Onsager's lower bound for Nb⁶⁺

Nb⁶⁺ (bromine-like niobium) has 35 electrons and a fixed nucleus, with H = Σᵢ(−½∇ᵢ² − 41/rᵢ) + W (continuum, nonrelativistic, atomic units), where W sums 1/rᵢⱼ over 595 pairs. Bound its lowest energy E by replacing W with a one-electron potential.

Bounds are rounded outwards (lower ones down, upper ones up). Gaps and percentages come from the printed numbers.

The Hartree–Fock determinant [Ar] 3d¹⁰ 4s² 4p⁵ ²P° gives E ≤ −3745. Its repulsion, 1322, is a spherical Hartree energy of 1435 less X = 113 for exchange and self-interaction. Dropping W leaves hydrogenic shells with 2, 8, 18 and 7 electrons, so E ≥ −41²(2/2 + 8/8 + 18/18 + 7/32) ≥ −5411.

Smear each electron into a unit cloud ∝ exp(−|x − xᵢ|²/s²). By Newton's theorem two clouds repel by at most 1/rᵢⱼ, and the 35 clouds minus any screening charge σ have positive Coulomb energy, a square that we drop. If σ is a sum of Gaussians with charges q and radii a,

W ≥ Σᵢu(rᵢ) − D,  u(r) = Σq erf(r/√(a² + s²))/r − 1/(√(2π)s),  D = ΣΣqq′/√(π(a² + a′²)).

The electrons are now independent, so E is at least the sum of the 35 lowest levels of −½∇² − 41/r + u, less D. One Gaussian, with q = 29.3, a = 0.28 and s = 0.096, makes u = 29.3 erf(r/√0.087616)/r − 1/(0.096√(2π)) and D = 29.3²/(0.28√(2π)) ≤ 1223.18. Sturm counts bound the levels from below, per electron: 1s² −733.72, 2s² −112.28, 2p⁶ −109.69, 3s² −24.09, 3p⁶ −21.43, 3d¹⁰ −15.33, 4s² −12.27, 4p⁵ −11.43, so E ≥ −2761.89 − 1223.18 ≥ −3986.

Mean radii run from 0.037 to 1.2, so let each electron take, at each r, the allowed s that makes u largest. Each row refits the parameters (the first four rows start from the later ones), and its gap is measured from −3745.

Gaussians in σ | total charge | allowed widths | E ≥ | gap | gap/X | seconds
1 | 29.3 | 0.096 | −3986 | 241 | 2.13 | 0.5
4 | 34.99 | 0.081 | −3938 | 193 | 1.71 | 0.5
4 | 35 | 0.049, 0.15 | −3881 | 136 | 1.20 | 0.5
4 | 34.96 | 0.044, 0.11, 0.26 | −3868 | 123 | 1.09 | 0.6
1 | 28.1 | all | −3935 | 190 | 1.68 | 0.3
2 | 32.5 | all | −3859 | 114 | 1.01 | 0.5
3 | 34.4 | all | −3852 | 107 | 0.947 | 1
4 | 34.7 | all | −3851 | 106 | 0.938 | 1

Of the first row's gap, more Gaussians alone remove 20%, free widths alone 21%, and both 56%.

With the single width 0.081, (q, a) = (0.79, 0.083), (7, 0.12), (17.7, 0.34), (9.5, 0.95) gives D ≤ 1322.30 and, per electron, the lower bounds 1s² −716.86, 2s² −105.60, 2p⁶ −100.77, 3s² −22.60, 3p⁶ −19.93, 3d¹⁰ −14.02, 4s² −9.19, 4p⁵ −8.41, so E ≥ −2614.95 − 1322.30 ≥ −3938.

The last row's (q, a) = (1.7, 0.037), (6.4, 0.11), (17.1, 0.34), (9.5, 0.91) gives D ≤ 1393.20 (the unrounded sum of self-energies near 31.2, 149, 343, 39.6 and cross terms near 106, 95.9, 20.0, 346, 74.8, 189). At a few radii, with one term for each Gaussian and the smeared electron's self-energy last, adding the terms as rounded:

r | best s | u(r) | screened charge 41 − ru
0.02 | 0.026 | 40 + 63 + 57 + 12 − 15 = 157 | 37.9
0.05 | 0.034 | 28.6 + 59.0 + 56.1 + 11.8 − 11.7 = 143.8 | 33.8
0.1 | 0.050 | 16.6 + 48.5 + 54.6 + 11.7 − 8.0 = 123.4 | 28.7
0.2 | 0.083 | 8.5 + 30.7 + 49.7 + 11.5 − 4.8 = 95.6 | 21.9
0.5 | 0.17 | 3.40 + 12.79 + 32.05 + 10.55 − 2.35 = 56.44 | 12.8
1 | 0.38 | 1.70 + 6.40 + 17.01 + 8.06 − 1.05 = 32.12 | 8.9
2 | 0.84 | 0.85 + 3.20 + 8.53 + 4.64 − 0.47 = 16.75 | 7.5

Its lowest levels, beside those of the bare nucleus:

subshell | electrons | −41²/2n² | level ≥ | running sum
1s | 2 | −841 | −691.50 | −1383.00
2s | 2 | −210 | −100.70 | −1584.40
2p | 6 | −210 | −93.76 | −2146.96
3s | 2 | −93.4 | −20.60 | −2188.16
3p | 6 | −93.4 | −17.82 | −2295.08
3d | 10 | −93.4 | −12.56 | −2420.68
4s | 2 | −52.5 | −5.80 | −2432.28
4p | 5 | −52.5 | −4.91 | −2456.83

So E ≥ −2456.83 − 1393.20 ≥ −3851, and the gap of 106 is 2.8% of the upper bound's size and 8.0% of the repulsion. Deleting each Gaussian in turn, without refitting, costs 35, 206, 430 and 44.

Evaluating each step in the determinant splits the gap (uncertified):

source | first row | last row
smearing | 115.0 | 46.1
square: clouds about their spherical mean | 76.0 | 57.2
square: that mean minus σ | 38.2 | 0.4
the rest: orbital relaxation, mesh and rounding | 11.8 | 2.3

The hole energy, u minus the potential of σ, stands in for exchange. Per electron:

orbital | ⟨r⟩ | s there | exchange | hole energy | ratio
1s | 0.037 | 0.030 | −14.0 | −21.0 | 1.5
2s | 0.16 | 0.070 | −5.32 | −9.35 | 1.8
2p | 0.14 | 0.063 | −5.21 | −10.4 | 2.0
3s | 0.45 | 0.16 | −2.41 | −4.30 | 1.8
3p | 0.45 | 0.16 | −2.25 | −4.40 | 2.0
3d | 0.43 | 0.15 | −1.96 | −4.38 | 2.2
4s | 1.1 | 0.42 | −0.769 | −1.62 | 2.1
4p | 1.2 | 0.46 | −0.646 | −1.52 | 2.4

Summed over the determinant's electrons, hole energies overshoot exchange by 14, 39, 41 and 6.1 in shells n = 1, 2, 3 and 4. The gap is 24 times the 4p orbital's binding energy, 4.40, far too coarse for ionization energies.